Bose–Bose mixture on the hexagonal diamond lattice at filling 3/4 + 1/4

Each site of the infinite hexagonal diamond lattice (puckered honeycomb layers, joined by axial bonds) holds any number of bosons a and b, with n = n_a + n_b. A site has 3 layer bonds and 1 axial bond.
H = −Σ_layer K_ij − 3 Σ_axial K_ij + Σ u_i, with K_ij = a_i†a_j + b_i†b_j + h.c. and u = 2n_a(n_a − 1) + 2n_b(n_b − 1) − 2n_a n_b.
Bound e, the lowest energy per site at mean density ⟨n_a⟩ = 3/4 and ⟨n_b⟩ = 1/4.

Bounds and percentage ranges are rounded outwards (lower ends down, upper ends up). Gaps and other percentages come from the printed numbers.

Anderson's bound writes H as a sum of overlapping cluster Hamiltonians h, each at least its lowest level. A chemical potential handles the density: replacing u by v = u + 5.19n_a + 7.04n_b shifts e by 5.6525. Each h conserves N = Σ n, so small N can be diagonalized (levels at or near the minimum are rounded down, to certified floors). For the tail of large N, h is bounded by a sum of one-site floors, since ±K_ij ≤ n_i + n_j, and minimizing over the composition gives u ≥ ½n² − 2n. Of the coefficients of n_a and n_b, the lower is used for n.
A layer bond has h = −K₁₂ + (1/6)(v₁ + v₂). On |a, b⟩, |ab, 0⟩ (symmetrized) it is [1223/600, −2; −2, 1.705]. For N = 0…5 the lowest levels, with their (N_a, N_b), are 0, −0.1351 (1, 0), −0.1353 (1, 1), −0.135 (2, 1), 0.005 (2, 2), 0.156 (3, 2), and none is below 0.447 from there to N = 10. For whole n the floor is (1/12)n² − (281/600)n ≥ 0.44n − 59/24 on each end, so h ≥ 0.44N − 59/12, which is at least −0.0767 from N = 11 on.
An axial bond has 3 times the h of a layer bond.
So e ≥ −5.6525 + 3/2 × (−0.1353) + 1/2 × (−0.4059) ≥ −6.059.

Trial states bound e from above. The best Gutzwiller product of one-site states that was found has probabilities P(0), P(1), … ≈ 0.337, 0.404, 0.194, 0.054, 0.010, 0.001, <0.001, … with |⟨a⟩| = 0.85 and |⟨b⟩| = 0.49. From its unrounded amplitudes, on-site energy 0.3674 and hopping −5.7927 give e ≤ −5.425. Products of clusters of 2 sites, holding all the axial bonds, give −5.469.

In the table, a cluster's bonds first have equal weights within a class, each with its share of its ends. Then each u, n_a, n_b and bond gets its own weight. The chemical potential is optimized for every entry. Sectors up to the listed N (lower for a row's smaller clusters) are certified one by one, on symmetric states, which hold the lowest level by Perron–Frobenius. Gaps from the reweighted bounds to −5.469 are relative to T = 5.78, the size of the hopping energy in the cluster product.
clusters | sites | N ≤ | states in the largest sector | e ≥ (equal) | e ≥ (reweighted) | gap | seconds
bonds | 2, 2 | 18 | 50 | −6.058 | −6.058 | 10% | 2
pairs of adjacent bonds of one class + axial bonds | 3, 2 | 21 | 2592 | −5.967 | −5.916 | 7.7% | 17

Once averaged over the lattice's symmetries, a state has the same ⟨n⟩, ⟨u⟩ and ⟨K⟩ throughout each class, and reweighting exploits that. The optimum of the equally weighted pairs of adjacent bonds of one class + axial bonds has these uncertified averages:
part | averages | its best share of the class's u or K
α: 1 site of degree 2 | ⟨n⟩ = 0.84, ⟨u⟩ = 0.10 | 0.51
β: 2 sites of degree 1 | ⟨n⟩ = 0.83, ⟨u⟩ = 0.05 | 0.35
2 layer bonds α–β | ⟨K⟩ = 1.65 | 1.00
γ: 2 sites of degree 1 | ⟨n⟩ = 1.16, ⟨u⟩ = −0.15 | 0.14
1 axial bond γ–γ | ⟨K⟩ = 2.31 | 1.00
After reweighting, ⟨u⟩ = −0.03 on sites, ⟨K⟩ = 1.92 on layer bonds and ⟨K⟩ = 2.00 on axial bonds. Leaving the weights of n or of u unoptimized gives −5.948 or −5.948. With all weights free, also making equivalent sites agree on every P(n) up to n = 4 gives −5.900. Thus −5.900 ≤ e ≤ −5.469, and the Gutzwiller bound is too high by 0.76% to 8.3% of T.

With the hopping scaled by s, using reweighted bonds:
s | e ≥ | Gutzwiller e ≤
1/4 | −1.679 | −1.306
1/2 | −3.106 | −2.593
3/4 | −4.575 | −3.989
5/4 | −7.547 | −6.881
3/2 | −9.040 | −8.349
2 | −12.030 | −11.304
As e is concave in s, the true hopping energy at s = 1 is at least (−12.03 + 5.469)/1 = −6.561 and at most (−5.469 + 1.679)/0.75 < −5.053.